Ground state of a quantum tree with five Dirichlet ends

The wires are AB, AD, BC, CE, AO, CO, EO, EO of length 1; BO of length 3. On each, the Hamiltonian is −d²/dx². At an end marked O, ψ = 0. At the vertices A to E, ψ is continuous and its outgoing slopes add up to zero. Bound the lowest level λ₁.

Bounds are rounded outwards (lower ones down, upper ones up), and the tabulated energies are rounded up. Gaps come from the printed bounds.

The total length is 11, and cutting AD would isolate a part from O, so rearrangement onto an interval with one free end gives λ₁ ≥ π²/484 ≥ 0.0203.

The torsion function w solves −w″ = 1. Its vertex values, named after the vertices, obey Σ(own − neighbour's)/ℓ = Σℓ/2, summed over a vertex's wires, of lengths ℓ:

6A − 2B − 2D = 3
−6A + 14B − 6C = 15
−2B + 6C − 2E = 3
−2A + 2D = 1
−2C + 6E = 3

So (A, B, C, D, E) = (172, 204, 129, 207, 78)/70.

wire | ℓ | w, with x from the first end | maximum | ∫w | ∫w²
AB | 1 | 86/35 + 67x/70 − x²/2 | 2.915 at x = 67/70 | 2.7690 | 7.6864
AD | 1 | 86/35 + x − x²/2 | 2.957 at D | 2.7905 | 7.8090
BC | 1 | 102/35 − 4x/7 − x²/2 | 102/35 at B | 2.4619 | 6.1580
CE | 1 | 129/70 − 8x/35 − x²/2 | 1.843 at C | 1.5619 | 2.4852
AO | 1 | 86/35 − 137x/70 − x²/2 | 86/35 at A | 1.3119 | 2.2256
BO | 3 | 102/35 + 37x/70 − x²/2 | 3.054 at x = 37/70 | 6.6214 | 17.0752
CO | 1 | 129/70 − 47x/35 − x²/2 | 1.843 at C | 1.0048 | 1.2939
EO | 1 | 39/35 − 43x/70 − x²/2 | 39/35 at E | 0.6405 | 0.5151
EO | 1 | 39/35 − 43x/70 − x²/2 | 39/35 at E | 0.6405 | 0.5151

For a positive function, the least value of −w″/w is a lower bound (Barta), so λ₁ ≥ 1/max w ≥ 0.3274. As a trial state, w gives λ₁ ≤ ∫w/∫w² ≈ 19.8024/45.7635, at most 0.4328.

Grounding one more vertex (ψ = 0 there) gives a lowest level of at most λ₂. The new torsion function peaks at 2.108 for A, 3/2 for B, 27/11 for C, 2.575 for D and 2.853 for E. With B grounded it has A = 1, C = 3/4, D = 3/2, E = 3/4 and peaks at D, so Barta gives λ₂ ≥ 0.666.

The energy of w is 19.8024/45.7635 ≈ 0.43271, and its variance is 11/45.7635 − 0.43271² ≈ 0.05313. Temple's bound is 0.43271 − 0.05313/(0.666 − 0.43271), so λ₁ ≥ 0.2049, no better than Barta's 0.3274. Each further step solves −v″ = w and replaces w by v. The table gives its energy and variance, and Temple's bound both with λ₂ ≥ 0.666 and with λ₂ ≥ 0.987, which an exact count of levels proves.

step | upper | variance | lower, with 0.666 | with 0.987 | smaller gap/upper | time so far
1 | 0.43272 | 0.05313 | 0.2049 | 0.3368 | 22% | <1 ms
2 | 0.41537 | 0.0013 | 0.4101 | 0.4130 | 0.57% | 1 ms
3 | 0.41432 | 9.6×10⁻⁵ | 0.41393 | 0.41415 | 0.041% | 2 ms
4 | 0.414228 | 9.0×10⁻⁶ | 0.414192 | 0.414212 | 0.0039% | 3 ms